The first gap of the optical superlattice 0.5 cos 2x + cos 4x − 1.5 cos 6x + cos 8x

An atom on the infinite line has H = −d²/dx² + V with V = 0.5 cos 2x + cos 4x − 1.5 cos 6x + cos 8x, of period π, in recoil units. Bound the gap between bands 1 and 2.

Bounds are rounded outwards (lower ones down, upper ones up). Percentages, and bounds on the gap for this V, come from the printed numbers.

V is even, so by Floquet theory gap n lies between the levels aₙ and bₙ that grow out of cos nx and sin nx. Here they are a₁ and b₁, of antiperiod π. Subdividing the period proves V ≥ v = −2.85, against −4 from the amplitudes alone.

a₁ is the lowest level among cos x, cos 3x, cos 5x, …, where
V cos x = 0.25 cos x + 0.75 cos 3x − 0.25 cos 5x − 0.25 cos 7x + 0.5 cos 9x
V cos 3x = 0.75 cos x − 0.75 cos 3x + 0.75 cos 5x + 0.5 cos 7x − 0.75 cos 9x + 0.5 cos 11x
V cos 5x = −0.25 cos x + 0.75 cos 3x + 0.25 cos 7x + 0.5 cos 9x − 0.75 cos 11x + 0.5 cos 13x
Twice the mean of f(H − E)g, for f and g up to cos 5x, is the matrix

  [1.25 − E, 0.75, −0.25]
  [0.75, 8.25 − E, 0.75]
  [−0.25, 0.75, 25 − E]

At E = 1.167 its pivots in Gaussian elimination (exact in sign) are 0.0830, 0.306 and −6.52. As one is negative, min–max gives a₁ < 1.167. On the omitted waves H − E ≥ q² + v − E, where q ≥ 7 is the wave number. So the Schur complement is at least the matrix minus Σ uuᵀ/(q² + v − E), with u each wave's column of couplings. For the lower bound take E = 1.159:

omitted | u | denominator
cos 7x | (−0.25, 0.5, 0.25) | 49 − 2.85 − 1.159 = 44.991
cos 9x | (0.5, −0.75, 0.5) | 81 − 2.85 − 1.159 = 76.991
cos 11x | (0, 0.5, −0.75) | 121 − 2.85 − 1.159 = 116.991
cos 13x | (0, 0, 0.5) | 169 − 2.85 − 1.159 = 164.991

The entries that change are
(1, 1): 0.091 − 0.0625/44.991 − 0.25/76.991 ≈ 0.086364
(1, 2): 0.75 + 0.125/44.991 + 0.375/76.991 ≈ 0.757649
(1, 3): −0.25 + 0.0625/44.991 − 0.25/76.991 ≈ −0.251858
(2, 2): 7.091 − 0.25/44.991 − 0.5625/76.991 − 0.25/116.991 ≈ 7.076000
(2, 3): 0.75 − 0.125/44.991 + 0.375/76.991 + 0.375/116.991 ≈ 0.755298
(3, 3): 23.841 − 0.0625/44.991 − 0.25/76.991 − 0.5625/116.991 − 0.25/164.991 ≈ 23.830040

The pivots become 0.0864, 0.429 and 2.62. As none is negative, a₁ ≥ 1.159.

b₁ is the lowest level among sin x, sin 3x, sin 5x, …, where
V sin x = −0.25 sin x − 0.25 sin 3x + 1.25 sin 5x − 1.25 sin 7x + 0.5 sin 9x
V sin 3x = −0.25 sin x + 0.75 sin 3x − 0.25 sin 5x + 0.5 sin 7x − 0.75 sin 9x + 0.5 sin 11x
V sin 5x = 1.25 sin x − 0.25 sin 3x + 0.25 sin 7x + 0.5 sin 9x − 0.75 sin 11x + 0.5 sin 13x
Up to sin 5x the matrix is

  [0.75 − E, −0.25, 1.25]
  [−0.25, 9.75 − E, −0.25]
  [1.25, −0.25, 25 − E]

At E = 0.68 its pivots are 0.0700, 8.18 and −0.173. As one is negative, b₁ < 0.68. For the lower bound take E = 0.642:

omitted | u | denominator
sin 7x | (−1.25, 0.5, 0.25) | 49 − 2.85 − 0.642 = 45.508
sin 9x | (0.5, −0.75, 0.5) | 81 − 2.85 − 0.642 = 77.508
sin 11x | (0, 0.5, −0.75) | 121 − 2.85 − 0.642 = 117.508
sin 13x | (0, 0, 0.5) | 169 − 2.85 − 0.642 = 165.508

The entries that change are
(1, 1): 0.108 − 1.5625/45.508 − 0.25/77.508 ≈ 0.07044
(1, 2): −0.25 + 0.625/45.508 + 0.375/77.508 ≈ −0.23143
(1, 3): 1.25 + 0.3125/45.508 − 0.25/77.508 ≈ 1.25364
(2, 2): 9.108 − 0.25/45.508 − 0.5625/77.508 − 0.25/117.508 ≈ 9.09312
(2, 3): −0.25 − 0.125/45.508 + 0.375/77.508 + 0.375/117.508 ≈ −0.24472
(3, 3): 24.358 − 0.0625/45.508 − 0.25/77.508 − 0.5625/117.508 − 0.25/165.508 ≈ 24.34710

The pivots become 0.0704, 8.33 and 0.235. As none is negative, b₁ ≥ 0.642.

So 0.479 ≤ a₁ − b₁ ≤ 0.525. With other numbers of waves in each sector:

waves | b₁ | a₁ | uncertainty/gap | time
1 | [0.62, 0.76] | [1.13, 1.26] | 52% | 2 ms
2 | [0.63, 0.75] | [1.159, 1.171] | 26% | 2 ms
3 | [0.642, 0.680] | [1.1595, 1.1661] | 8.7% | 2 ms
4 | [0.6445, 0.6474] | [1.1596, 1.1642] | 1.5% | 2 ms
5 | [0.644636, 0.644685] | [1.159826, 1.159862] | 0.016% | 2 ms
6 | [0.644637, 0.644653] | [1.15982751, 1.15982795] | 0.0032% | 2 ms
7 | [0.6446374, 0.6446389] | [1.15982751, 1.15982794] | 0.00037% | 2 ms

The gap therefore lies in [0.51518861, 0.51519054]. Against a₁ ≈ 1.159828, the upper bound from three waves, 1.166028, is 0.006200 too high and the lower one, 1.159571, is 0.000257 too low. Using the smallest denominator throughout would leave it 0.003478 too low. Aronszajn's projection of V − v on the same waves leaves it 0.000168 too low.

A band's Wannier function is centred on x = 0 if its two edges have the same parity, and on π/2 otherwise (Kohn, Zak). Certified with up to 24 waves, and rounded outwards:

band | bottom | top | centre
1 | a₀ ≥ −0.11 | b₁ ≤ 0.65 | π/2
2 | a₁ ≥ 1.15 | b₂ ≤ 3.41 | π/2
3 | a₂ ≥ 4.47 | a₃ ≤ 8.29 | 0

Changing one amplitude:

amplitude of cos 8x | a₁ − b₁
−1 | [0.459, 0.460]
0 | [0.487, 0.488]
0.5 | [0.501, 0.502]
1 | [0.515, 0.516]
2 | [0.542, 0.543]
3 | [0.570, 0.571]